Temple's bound by hand for the lowest S level of charges −3, −2, +10 with masses 1, 2, ∞

Particles 1, 2 and 3 have charges −3, −2, +10 and masses 1, 2, ∞, and move in continuous space. With ħ = 1,
H = p₁²/2 + p₂²/4 − 30/r₁ − 20/r₂ + 6/r₁₂,
where r₁ and r₂ are measured from particle 3.
The S sector has L = 0 and even parity. Its continuum starts at E∞ = −450, the 1s energy of the pair (1, 3). Enclose its lowest level E₁ with a single exponential, relative to the binding energy B = E∞ − E₁.

Bounds are rounded outwards (lower ones down, upper ones up). Gaps and the final percentages come from the printed numbers.

The next level. Removing the positive term 6/r₁₂ lowers the first levels to −850 (1s1s), −550 (1s2s) and −512.5 (2s1s). On 1s1s and 1s2s, r₁₂ has the matrix D ≈ [0.06432, −0.01018; −0.01018, 0.1592], and by Cauchy–Schwarz 1/r₁₂ is at least the operator that is D⁻¹ on them and 0 elsewhere (Bazley's projection). Adding 6D⁻¹ to their energies gives [−755.8, 6.0; 6.0, −511.9], with eigenvalues −755.9 and −511.8. 2s1s and the higher states stay put, so, rounding down, E₂ ≥ −513. With no level in between, (H − E₁)(H + 513) ≥ 0, which is Temple's E₁ ≥ ⟨H⟩ − σ²/(−513 − ⟨H⟩) for a state with ⟨H⟩ < −513 and variance σ².

An uncorrelated function. Take φ = exp(−28.5r₁ − 39r₂), with θᵢ the angle at particle i:
Hφ/φ = −786.375 − 1.5/r₁ − 0.5/r₂ + 6/r₁₂.
Here ⟨1/r₁⟩ = 28.5, ⟨1/r₂⟩ = 39 and ⟨1/r₁₂⟩ ≈ 20.484, so ⟨H⟩ ≈ −786.375 − 42.750 − 19.500 + 122.904 = −725.721, which rounds up to −725.72. Also ⟨1/r₁₂²⟩ ≈ 719.56, ⟨1/r₁²⟩ = 1624.5, ⟨1/(r₁r₁₂)⟩ = 333203/450, ⟨1/r₂²⟩ = 3042 and ⟨1/(r₂r₁₂)⟩ = 205504/225. The covariances of 1/r₁, 1/r₂ and 1/r₁₂ are
[812, 0, 157; 0, 1520, 114; 157, 114, 300].
Weighted by the coefficients in Hφ/φ, the diagonal gives 1827 + 380 + 10800 and the cross terms −3510, so σ² ≈ 9500. Subtracting 9500/212.72 gives −770.4 ≤ E₁ ≤ −725.72.

A correlated function. Take φ = exp(−30r₁ − 40r₂ + 2.85r₁₂):
Hφ/φ ≈ −856.092 + 1.725/r₁₂ + 85.5 cos θ₁ + 57 cos θ₂.
Here ⟨1/r₁₂⟩ ≈ 19.235, ⟨cos θ₁⟩ ≈ 0.73617 and ⟨cos θ₂⟩ ≈ 0.55213, so ⟨H⟩ ≈ −856.092 + 33.180 + 62.943 + 31.471 = −728.498, which rounds up to −728.49. The covariances of 1/r₁₂, cos θ₁ and cos θ₂ are
[256, −1.89, −1.42; −1.89, 0.138, −0.0474; −1.42, −0.0474, 0.227].
Weighted by the coefficients in Hφ/φ, the diagonal gives 762 + 1009 + 738 and the cross terms −1299, so σ² ≈ 1210. Subtracting 1210/215.49 gives −734.11 ≤ E₁ ≤ −728.49.

For scale, a separate calculation with 91 Hylleraas terms gives −729.5883 ≤ E₁ ≤ −729.5871, whose upper end gives B ≈ 280. These are several choices of exp(−αr₁ − βr₂ + γr₁₂), some tuned on a coarse grid:
choice | α, β, γ | E₁ ≤ | σ² | E₁ ≥ | gap/B
hydrogenic | 30, 40, 0 | −721.95 | 11700 | −778.0 | 0.20
tuned for ⟨H⟩ at γ = 0 | 27.5, 37.5, 0 | −726.88 | 10990 | −778.3 | 0.18
tuned for Temple at γ = 0 | 28.5, 39, 0 | −725.72 | 9500 | −770.4 | 0.16
tuned for ⟨H⟩ | 29, 38.5, 2.15 | −728.99 | 2160 | −739.00 | 0.036
tuned for Temple | 30, 40, 2.85 | −728.49 | 1210 | −734.11 | 0.020
exact cusps | 30, 40, 4 | −727.625 | 2474 | −739.16 | 0.041

One more term, ψ = (1 + t f) exp(−30r₁ − 40r₂ + 2.85r₁₂), with t chosen for the lower bound:
f | t | E₁ ≤ | σ² | E₁ ≥ | gap/B
r₁₂² | −4.8 | −728.01 | 1130 | −733.27 | 0.019
r₁r₂ cos θ₃ | 18 | −728.886 | 697 | −732.12 | 0.012
r₂² | 14 | −728.7886 | 1094.4 | −733.87 | 0.018
The table leaves out f = r₁₂, (r₁ − r₂)², r₁r₂, r₁, r₂ and (r₁₂ − r₂), each of which removes under 3% of the lower bound's error. For f = r₁r₂ cos θ₃, in Lehmann's form, E₁ ≥ −513 + ‖(H + 513)ψ‖²/⟨ψ|H + 513|ψ⟩ ≈ −513 − (47648 − 50.729t + 1.0704t²)/(215.50 − 0.0089692t − 0.0014343t²), which at t = 18 is at least −732.12.

Measured from −729.5871, that function's upper bound is 0.25% of B higher and its lower bound 0.90% lower, against 43% without repulsion. Bazley's small matrix itself gives E₁ ≥ −756, which is 9.4% lower.